Delsarte–Yudin and Cohn–Woo three-point bounds for 25 axes on ℝP⁵ with the long-range repulsion −r

N = 25 undirected axes in ℝ⁶ act as classical particles. Two at an angle θ have the distance r = sin θ. The energy E sums −r over all 300 pairs, and E₀ is its minimum.

Bounds are rounded outwards (lower ones down, upper ones up). The percentages that pairs and triples leave or close come from the printed bounds.

With t = cos²θ, a pair has f(t) = −(1 − t)^(1/2). The zonal polynomials of ℝP⁵ are P₁ = (6t − 1)/5, P₂ = (80t² − 48t + 3)/35, P₃ = (112t³ − 120t² + 30t − 1)/21, P₄ = (2304t⁴ − 3584t³ + 1680t² − 240t + 5)/165, … By the addition theorem, each structure factor S_k = 1 + (2/25) Σ_pairs P_k(t) is a sum of squares. For h = Σ c_k P_k,
E = 312.5 c₀ − 12.5 h(1) + Σ_pairs (f − h) + 12.5 Σ_(k≥1) c_k S_k,
so E₀ ≥ 312.5 c₀ − 12.5 h(1) if h ≤ f and c₁, c₂, … ≥ 0.

Where should h touch f? The uniform moments are ⟨t^j⟩ = 1/6, 1/16, 1/32, … If S₁ to S_m vanished, a particle's 24 partners would have Σ t^j = 25⟨t^j⟩ − 1 = 19/6, 9/16, −7/32, … up to j = m. Rule m, the Gauss or Radau quadrature for these sums, puts w partners at each root t of a polynomial. As f's derivatives are nonnegative, its Hermite interpolant there is an h ≤ f. Each has c_k ≥ 0, and proves E₀ ≥ 12.5 Σ w f. The last column is the rule's own 1 + Σ w P_(m+1)(t), which no real configuration can make negative. All entries are calculated from the unrounded t and w.
m | polynomial | t (w) | f(t) | lower bound | S_(m+1)
1 | 144t − 19 | 0.132 (24) | −0.9317 | −279.509 | −0.33
2 | t(152t − 27) | 0 (6.17), 0.178 (17.83) | −1.000, −0.9068 | −279.2415 | 1.7
At m = 3, 320t² + 648t − 93 has a root outside (0, 1). Rule 2 has S₄ = 0.93, S₅ = 0.66, S₆ = 1.4, S₇ = 0.72, S₈ = 1.1, and nothing negative up to k = 14, so by duality those degrees add nothing.

For an explicit h of degree 2, round the nodes to 0, 0.2, 0.2 (doubled where h is tangent). Calculated unrounded and shown to 6 decimals, f's divided differences are
order 0: −1, −0.894427, −0.894427
order 1: 0.527864, 0.559017
order 2: 0.155765
h = −1 + 0.527864t + 0.155765t(t − 0.2)
= −1 + 0.496711t + 0.155765t²
= −0.90748 + 0.491808 P₁ + 0.068147 P₂.
Here f − h = t(t − 0.2)² f⁽³⁾(ξ)/6 ≥ 0, h(1) = −0.3475 and E₀ ≥ −279.244.

Could real particles follow rule 2? Call its shells A, B. The polynomials ℓ_a = Σ ℓ_ak P_k that are 1 on shell a and 0 on the others are 0.0617 − 4.6914 P₁, 0.9383 + 4.6914 P₁. Sums of their products would be uniform averages, so a pair in shell c, at t, would carry 25 Σ ℓ_ak ℓ_bk P_k(t)/n_k − ℓ_a(1)δ_bc − ℓ_b(1)δ_ac triangles with the other sides a and b, where n_k = 1, 20 counts harmonics. The table uses the unrounded t and ℓ.
ab on c | Gram determinant (best signs) | count
AA on A | 1 | 3.852
AB on A | 0.822 | 1.321
BB on A | 0.645 | 16.507
AA on B | 0.822 | 0.457
AB on B | 0.645 | 5.716
BB on B | 0.617 | 11.112
The counts aren't all integers.

For three distinct particles x, y, z let u = x·y, v = x·z, p = y·z − uv and q = (1 − u²)(1 − v²). The zonal polynomials of the azimuths about x become Q₀ = 1, Q₁ = p, Q₂ = (5p² − q)/4, Q₃ = (7p³ − 3pq)/4, Q₄ = (21p⁴ − 14p²q + q²)/8, Q₅ = (33p⁵ − 30p³q + 5pq²)/8, … Averaged over triples, for i, j of the parity of k, M_k[i, j] = 23⟨u^i v^j Q_k⟩ + ⟨u^(i+j) (1 − u²)^k⟩ is positive semidefinite, by the same addition theorem, and the Gram determinant requires q ≥ p². A semidefinite program adds this up to total degree D, and interval arithmetic verifies its bound.
D | moments | nearest shells t (w) with w > 0.06, uncertified | lower bound | seconds
8 | 14 | 0 (6.2), 0.18 (17.8) | no gain | 0.1
12 | 33 | 0 (6.2), 0.18 (17.8) | no gain | 0.7
16 | 63 | 0 (6.2), 0.18 (17.8) | no gain | 2.0
20 | 107 | 0 (6.2), 0.18 (17.8) | no gain | 10

The best of 1000 numerical descents has, numerically, 5 kinds of site (6 + 6 + 6 + 6 + 1), with t from 2×10⁻⁵ to 0.289. Its verified energy gives −279.2415 ≤ E₀ ≤ −279.2248. Random positions average −271.624, so the correlation energy (the amount that the upper bound saves) is 7.601. Pairs alone leave 0.22% of the correlation energy. Triples close 0% of that at D = 8, 0% at D = 12, 0% at D = 16 and 0% at D = 20, leaving 0.22%.